Dicke model of 50 + 5 qubits with a diamagnetic term and a direct dipole coupling

Qubits with Pauli matrices X, Y, Z form groups of N = 50 and 5, and Σₛ sums over group s. They couple to an untruncated mode through q = a + a† and yₛ = ΣₛXᵢ/√Nₛ. In units of a's quantum,
H = a†a + 0.125Σ₁Zᵢ + 0.75Σ₂Zᵢ + 0.25q² + 0.5qy₁ + 0.6qy₂ − 0.25y₂².
Enclose the ground energy E over all spin sectors, and ⟨q²⟩.

Bounds are rounded outwards (lower ones down, upper ones up), and product states' energies are rounded up. Gaps come from the printed numbers.

With |A|² = A†A, a†a = |a − a†|²/4 + q²/4 − 1/2, so the commuting coordinates x = (q, y₁, y₂) have the potential xᵀKx/4, with K = [2, 1, 1.2; 1, 0, 0; 1.2, 0, −1]. The qubits' splittings are Δ = 0.25, 1.5. If each group were an oscillator (Holstein–Primakoff), the squared frequencies would be the eigenvalues of diag(1, 0.25, 1.5)(K + diag(0, 0.25, 1.5)), so z³ − 2.8125z² − 0.738125z + 0.22875 = 0 and z ≈ −0.405, 0.186, 3.03. A negative root means that ⟨X⟩ = 0 is unstable at large N, so there is no estimate. A product state with ⟨X⟩ = 0.931, 0.902, and each mode in its best Gaussian state, gives E ≤ −14.8897. Ritz's method on 2976 permutation-symmetric states about it gives E ≤ −14.9130, a gain of C ≈ 0.0233.

From below, subtract |A|²/4 for one operator A on each mode and each qubit, as if the ground state were a Gaussian in x.
For a: A = (a − a†) + 1.393q + 0.761y₁ + 0.622y₂. Its commutator leaves (1.393 − 1)/2 = 0.1965.
For a qubit of group 1: A = −icY + 0.827(X − y₁/√50) + (0.088q + 0.093y₁ − 0.099y₂)/√50. Its own X has the weight 0.827 + (0.093 − 0.827)/50 = 0.81232, so c = 0.25/0.81232 ≈ 0.30776 makes the commutator supply 0.125Z. In the sum over the group, Σ(X − y/√N)² = N − y² and its cross terms cancel, so the group costs 50(c² + 0.827²)/4 ≤ 9.7331.
For a qubit of group 2: A = −icY + 1.921(X − y₂/√5) + (0.225q − 0.307y₁ + 1.513y₂)/√5. Its own X has the weight 1.921 + (1.513 − 1.921)/5 = 1.8394, so c = 1.5/1.8394 ≈ 0.81548, and the cost is 5(c² + 1.921²)/4 ≤ 5.4441.
Let W's rows be the linear forms in x that end each A. What is left of K is
K + diag(0, 0.827², 1.921²) − WᵀW = [0.001182, 0.000818, 0.001841; 0.000818, 0.00191, 0.000356; 0.001841, 0.000356, 0.004387].
That is positive semidefinite, with the nonzero pivots 0.0012, 0.0013, 8.9e-4, so E ≥ 0.1965 − 9.7331 − 5.4441 = −14.9807.

With more digits, and with parts of W left out:
restriction | lower bound | gap/C | time
no x in the mode's A (adiabatic) | −15.600 | 29 | 10 ms
W diagonal | −15.992 | 46 | 10 ms
no q in the qubits' A | −14.982 | 3.0 | 10 ms
no y in the mode's A | −15.588 | 29 | 10 ms
no restriction | −14.9673 | 2.3 | 10 ms

Re-optimized squares give H + 0.05q² ≥ −14.0333 and H − 0.05q² ≥ −16.1406. Subtracting E ≤ −14.913 and dividing shows 17.594 ≤ ⟨q²⟩ ≤ 24.552 in the ground state, where a's vacuum has 1.

With one thing changed, and C taken afresh in each row:
change | product state's ⟨X⟩ | its energy | oscillator estimate | E | gap/C
mode–qubit couplings × 0.25 | 0, 0 | −10.04289 | −10.12979 | [−10.10118, −10.10049] | 0.012
× 0.5 | 0, 0 | −10.0428 | −10.2194 | [−10.1650, −10.1624] | 0.022
× 0.75 | 0.763, 0.754 | −10.984 | unstable | [−11.110, −11.039] | 1.3
× 1.5 | 0.987, 0.975 | −28.7261 | unstable | [−28.7663, −28.7333] | 4.6
× 2 | 0.996, 0.991 | −49.1489 | unstable | [−49.1736, −49.1519] | 7.2
each N × 4 | 0.931, 0.91 | −60.045 | unstable | [−60.122, −60.067] | 2.5
each N × 20 | 0.931, 0.912 | −300.886 | unstable | [−300.962, −300.908] | 2.5